Positive kernels for the spin-1 chain with Heisenberg couplings 1/r² and short-range Heisenberg bonds

Each site n ∈ ℤ has a spin Sₙ of length 1 (ħ = 1), and

H = Σₙ Σᵣ J(r) Sₙ·Sₙ₊ᵣ + Σₙ [−0.25 Sₙ·Sₙ₊₁],

with J(r) = 1/r² for every r ≥ 1. Bound the ground-state energy per site, e, with no cut-off on the range.

Bounds are rounded outwards (lower ones down, upper ones up), and each term of a lower bound, such as the self-energy, is rounded down. Gaps and percentages come from the printed numbers.

For a block of ℓ adjacent spins with total spin T, let Q(ℓ) = T² ≥ 0. Summed over positions, it holds each pair at distance r < ℓ with weight 2(ℓ − r), and each Sₙ² with weight ℓ. Since J = 1, 1/4, 1/9, 1/16, 1/25, 1/36, … is convex, the numbers a(ℓ) = [J(ℓ − 1) − 2J(ℓ) + J(ℓ + 1)]/2 are positive: a(4) = 47/3600, a(5) = 37/7200, a(6) ≈ 0.00243, a(7) ≈ 0.00129, …. Per site, the sum of a(ℓ)Q(ℓ) over ℓ ≥ 4 is ½G(0) Sₙ² + Σᵣ G(r) Sₙ·Sₙ₊ᵣ, where G equals J for r ≥ 3 and continues inwards along a straight line, G(2) = 23/144, G(1) = 5/24 and G(0) = 37/144. G is called a positive kernel because this operator is nonnegative.

Taking that operator out of H leaves J − G = 19/24 at r = 1 and 13/144 at r = 2, the short-range terms, and the self-energy −(37/288) Sₙ² = −37/144. Apart from that constant, this is the sum of the translates of

K = (13/48) (S₁·S₂ + S₂·S₃) + (13/144) S₁·S₃,

and so at least K's lowest level per site. The sectors of K begin at −91/144 ≈ −0.632 for total spin 0 (1 multiplet), −13/18 ≈ −0.72222 for 1 (3), −13/72 ≈ −0.181 for 2 (2) and 91/144 ≈ 0.632 for 3 (1). So e ≥ −0.7223 − 0.257 = −0.9793.

A matrix-product state of bond dimension 24, with blocks of over 49 spins bounded piecewise by Cauchy–Schwarz, gives e ≤ −0.9157. It has ⟨Q(4)⟩ = 1.43, ⟨Q(5)⟩ = 1.63, ⟨Q(6)⟩ = 1.51, ⟨Q(7)⟩ = 1.59 and ⟨Q(12)⟩ = 1.55. Its Σ a(ℓ)⟨Q(ℓ)⟩ over 4 ≤ ℓ ≤ 49 is 0.036, which is 57% of the gap from −0.9157 down to −0.9793.

Using only blocks with ℓ ≥ 6 gives G(0), …, G(4) ≈ 0.10111, 0.0889, 0.0767, 0.0644, 0.0522, so J − G ≈ 0.9111, 0.1733, 0.0467, 0.0103. Sharing each remaining term unevenly among its copies on five spins gives

K = 0.12 S₁·S₂ + 0.22 S₂·S₃ + 0.2011 S₃·S₄ + 0.12 S₄·S₅ + 0.06 S₁·S₃ + 0.0533 S₂·S₄ + 0.06 S₃·S₅ + 0.02335 S₁·S₄ + 0.02335 S₂·S₅ + 0.0103 S₁·S₅.

The lowest sectors of K begin at −0.817 for total spin 0, −0.8348 for 1, −0.656 for 2 and −0.416 for 3. So e ≥ −0.8348 − 0.1012 (self-energy) − 0.0003 (rounding of the couplings) = −0.9363.

Below, couplings that fit in a cluster are bounded by minimizing over density matrices with equal left and right marginals. The longer ones are each set to their least value, −2 J(r), or absorbed in a kernel that equals J at those distances. It is the straight line, or an optimized one that may hold any squares of weighted sums of 25 adjacent spins. A gap is the distance to −0.9157 as a fraction of |e| ≈ 0.9157.

spins | ΣJ beyond the cluster | bond by bond | gap | straight line | gap | optimized | gap | its time
3 | 0.39 | −1.790 | 95% | −0.9792 | 6.9% | −0.962 | 5.1% | 0.08 s
4 | 0.28 | −1.610 | 76% | −0.9792 | 6.9% | −0.962 | 5.1% | 0.1 s
5 | 0.22 | −1.394 | 52% | −0.936 | 2.2% | −0.930 | 1.6% | 0.1 s
6 | 0.18 | −1.326 | 45% | −0.936 | 2.2% | −0.930 | 1.6% | 0.3 s
7 | 0.15 | −1.243 | 36% | −0.9231 | 0.81% | −0.9206 | 0.54% | 4 s

Altogether −0.9206 ≤ e ≤ −0.9157. The lower bound comes from the table's optimized entry for seven spins, by a separate certificate that is not printed. On seven spins the optimized kernel leaves a gap of 0.0049, 67 times smaller than the 0.3273 from bounding far bonds one by one. The kernels there, and the uncertified means of Sₙ·Sₙ₊ᵣ, are:

r | J | straight-line G | optimized G | mean with the optimized G | in the trial state
0 | – | 0.054 | 0.054 | – | –
1 | 1.0 | 0.049 | 0.052 | −1.406 | −1.391
2 | 0.25 | 0.044 | 0.048 | 0.705 | 0.640
3 | 0.11 | 0.040 | 0.043 | −0.525 | −0.390
4 | 0.063 | 0.035 | 0.038 | 0.453 | 0.237
5 | 0.040 | 0.030 | 0.032 | −0.525 | −0.156
6 | 0.028 | 0.025 | 0.026 | 0.705 | 0.101